Testing a local energy checked on a grid for a linear-plus-quartic potential on the line

(a) A particle on the line has H = −d²/dx² + V with V = x⁴/2 − |x|/4 (ħ²/2m = 1). E₀ is its lowest energy. The ground state has no node, so work among even states. By symmetry all formulas are written for x > 0. Let C be the least value of Hξ/ξ at x = 1, 2 and 3, where ξ > 0 has −ξ′/ξ = x²/2. Prove or refute the claim E₀ ≥ C.
(b) As in (a), with V = x⁴/2 − |x| and −ξ′/ξ = x² − x.

Bounds are rounded outwards (lower ones down, upper ones up). Gaps and percentages come from the rounded numbers as printed.

(a) The local energy is x⁴/2 − x/4 + x − x⁴/4 = x⁴/4 + 3x/4, with the values
  x = 1: 1/4 + 3/4 = 1
  x = 2: 4 + 3/2 = 11/2
  x = 3: 81/4 + 9/4 = 45/2
so C = 1. But as x → 0 it tends to 0, which is lower, so Barta's inequality with ξ does not give C.

The state ψ = e^(−a²x²/2) has ⟨xⁿ⁺²⟩/⟨xⁿ⟩ = (n + 1)/(2a²) and ⟨x⟩ = 1/(√π·a), and kinetic energy a²/2. So ⟨H⟩ = a²/2 + 3/(8a⁴) − 1/(4√π·a), which has a minimum near a = 1.05, and a = 1 gives E₀ ≤ 1/2 + 3/8 − 1/(4√π) = 7/8 − 1/(4√π) < 0.734. That is less than C, so the claim is false.

A valid lower bound. For real W(x), integrating ‖ψ′ + Wψ‖² by parts gives H = A†A + U, with A = d/dx + W and U = V + W′ − W² (W(0) = 0 leaves no boundary term). As A†A ≥ 0, E₀ ≥ inf U, and a number lies under U if the difference can be written with no negative term. With W = bx² + ax, U = (1/2 − b²)x⁴ − 2abx³ − a²x² + (2b − 1/4)x + a, and inf U is largest near a = 0.624 and b = 0.329. For W = 5x²/16 + 5x/8,
  W′ = 5x/8 + 5/8 and W² = 25x⁴/256 + 25x³/64 + 25x²/64
  U = 103x⁴/256 − 25x³/64 − 25x²/64 + 3x/8 + 5/8
  U − 469/768 = (x − 1)²(103x²/256 + 155x/384 + 11/768) + x³/96 ≥ 0
so E₀ ≥ 469/768 > 0.610.

So 0.610 ≤ E₀ ≤ 0.734, a gap of 16% of the zero-point energy (0.797). Numerically (uncertified) E₀ ≈ 0.7029. On the same scale the lower bound misses it by 12%, and the upper by 3.9%. C = 1 lies above the numerical E₀ by 37% of that scale.

(b) The local energy is x⁴/2 − x + (2x − 1) − (x⁴ − 2x³ + x²) = −x⁴/2 + 2x³ − x² + x − 1, with the values
  x = 1: −1/2 + 2 − 1 + 1 − 1 = 1/2
  x = 2: −8 + 16 − 4 + 2 − 1 = 5
  x = 3: −81/2 + 54 − 9 + 3 − 1 = 13/2
so C = 1/2 = 0.5. But as x → 0 it tends to −1, which is lower, so Barta's inequality with ξ does not give C.

The state ψ = e^(−a²x²/2) has ⟨xⁿ⁺²⟩/⟨xⁿ⟩ = (n + 1)/(2a²) and ⟨x⟩ = 1/(√π·a), and kinetic energy a²/2. So ⟨H⟩ = a²/2 + 3/(8a⁴) − 1/(√π·a), which has a minimum near a = 0.992, and a = 1 gives E₀ ≤ 1/2 + 3/8 − 1/√π = 7/8 − 1/√π < 0.311. That is less than C, so the claim is false.

A valid lower bound. With W = bx² + ax, U = (1/2 − b²)x⁴ − 2abx³ − a²x² + (2b − 1)x + a, and inf U is largest near a = 0.229 and b = 0.570. For W = 23x²/40 + 9x/40,
  W′ = 23x/20 + 9/40 and W² = 529x⁴/1600 + 207x³/800 + 81x²/1600
  U = 271x⁴/1600 − 207x³/800 − 81x²/1600 + 3x/20 + 9/40
  U − 9/40 = (271/1600)x²(x − 6/5)² + (591/4000)x(x − 1)² + 39x²/40000 + 9x/4000 ≥ 0
so E₀ ≥ 9/40 = 0.225.

So 0.225 ≤ E₀ ≤ 0.311, a gap of 10% of the zero-point energy (0.857). Numerically (uncertified) E₀ ≈ 0.2618. On the same scale the lower bound misses it by 4.3%, and the upper by 5.7%. C = 0.5 lies above the numerical E₀ by 28% of that scale.